Lower bounds from spin-reflection positivity for a C₁₂H₁₀ hydrocarbon with one square and one hexagon in the extended Hubbard model

The molecule is C₁₂H₁₀, with the SMILES C=CC1=C2C=CC2=CC(=C)C1=C. Its 12 carbons, numbered in that order, have one π orbital each, and the 13 bonds are 1–2–…–10, 11–12, 3–11, 4–7 and 9–11. The Hamiltonian is H = −t Σ hᵢⱼ + U Σ nᵢ↑nᵢ↓ + V Σ (nᵢ − 1)(nⱼ − 1), where hᵢⱼ = Σσ (c†ᵢσ cⱼσ + h.c.) hops along a bond. Here t = 1, U = 4 and V = 1.5 on the bonds, so energies are in units of t.

E(M) is the lowest energy of this finite lattice model with 12 π electrons and Sᶻ = M, that is, with total spin at least M. We certify these energies and the spin gap.

Bounds are rounded outwards (lower ones down, upper ones up), unless marked ≈. Differences and percentages come from the printed numbers, and errors marked < are rounded up.

Atoms 1, 3, 5, 7, 9 and 12 form one sublattice, against six in the other, and we start from half the difference, M = 0. Exchange particles and holes for the down spins, with a sign on one sublattice. A state becomes a 924×924 matrix W, indexed by the occupations a of six up electrons and b of six down holes. H acts as L(W) = TW + WT + D∘W, where T is the spinless hopping, ∘ multiplies entries, and D(a, b) = ½Σᵢⱼ Vᵢⱼ(aᵢ − bᵢ)(aⱼ − bⱼ) with Vᵢᵢ = 4. Moving one electron from atom 1 to 2 costs D = 4 − 1.5 = 2.5. The matrix V has no eigenvalue below 0.29, so the cross term −a·Vb is minus a Gram matrix.

Replacing a Hermitian W by |W| can't raise that term and changes no other, so some lowest state has W₀ ⪰ 0 (Lieb). If W ≻ 0 and L(W) ⪰ eW, then E(0) tr(W₀W) = tr(W₀L(W)) ≥ e tr(W₀W). This matrix form of Barta's bound needs only 924×924 factorizations for 853,776 amplitudes. The Hückel levels are ±2.4731, ±1.8209, ±1.5555, ±0.9122, ±0.4260 and ±0.3673. W = 1 has L(W) = 2T, so the lowest six give e ≈ 2×(−7.5550) = −15.1100. The best determinant found gives −7.84317 and a converged Lanczos vector −9.00667. Errors below are measured from the latter, as shares of the correlation energy between the two, 1.16350.

The matrix exp(−βT) is a projected spin-density-wave state, and multiplying its entries by exp(−gD), a Jastrow factor, keeps it positive. With tr W² = 1 and δ = 10⁻⁷ added to the diagonal, the largest e and the Rayleigh quotient bracket E(0) (a dash is below −100):

β | g = 0 | g = 0.05 | g = 0.1 | g = 0.2 | g = 0.3
0.3 | [−11.3, −6.1] | [−11.6, −5.7] | [−11.9, −5.2] | [−12.5, −4.3] | [−13.0, −3.5]
0.5 | [−12.1, −7.6] | [−10.6, −7.4] | [−10.7, −7.0] | [−11.5, −6.2] | [−12.1, −5.2]
0.7 | [−32, −8.06] | [−13.4, −8.13] | [−10.1, −7.9] | [−10.8, −7.3] | [−11.6, −6.4]
1.5 | [–, −7.5] | [−51, −8.28] | [−23, −8.65] | [−10.8, −8.72] | [−11.6, −8.19]
3 | [–, −7.0] | [−68, −7.9] | [−34, −8.45] | [−15.9, −8.83] | [−13.1, −8.55]
10 | [–, −6.7] | [–, −7.6] | [−80, −8.27] | [−50, −8.71] | [−47, −8.51]

The best lower bound here, at β = 0.7 and g = 0.1, errs by 94%, and the best upper bound, at β = 3 and g = 0.2, by 15%. The latter state's own lower bound is worse than that of W = 1. Lanczos vectors grown from W = 1 needn't be positive, so δ is tuned for their lower bounds.

steps | least eigenvalue of W | δ | E(0) ≥ | error | E(0) ≤ | error
4 | −0.03 | 0.1 | −11.94 | 252% | −7.362 | 141%
8 | −0.007 | 0.1 | −10.36 | 116% | −8.688 | 27%
12 | −0.009 | 0.3 | −12.26 | 280% | −8.967 | 3.4%
16 | −0.002 | 0.03 | −11.60 | 223% | −9.0036 | 0.26%
24 | −4×10⁻⁵ | 3×10⁻⁴ | −9.31 | 26% | −9.00665 | 0.0017%
32 | −2×10⁻⁶ | 3×10⁻⁵ | −9.053 | 4.0% | −9.00667 | <0.0009%

After 97 Lanczos steps, W's eigenvalues begin 0.792, 0.297, 0.231, 0.206 and 0.194. With δ = 10⁻⁹ it proves −9.00668 ≤ E(0) ≤ −9.00667, in 13 s. Other sectors go the same way.

M | size of W | free electrons | E(M) ≥ | E(M) ≤ | E(M) − E(M − 1)
0 | 924 | −15.1100 | −9.0067 | −9.0066 | –
1 | 792 | −14.3754 | −8.5939 | −8.5938 | [0.4127, 0.4129]
2 | 495 | −13.5234 | −7.9740 | −7.9739 | [0.6198, 0.6200]
3 | 220 | −11.6990 | −6.8909 | −6.8908 | [1.0830, 1.0832]
4 | 66 | −8.5880 | −5.0375 | −5.0374 | [1.8533, 1.8535]
5 | 12 | −4.9462 | −2.7542 | −2.7541 | [2.2832, 2.2834]
6 | 1 | 0.0000 | 0.0000 | 0.0000 | [2.7541, 2.7542]

So the ground state is a singlet, and the lowest state of higher spin is 0.4127 to 0.4129 above it, against 0.7346 for free electrons.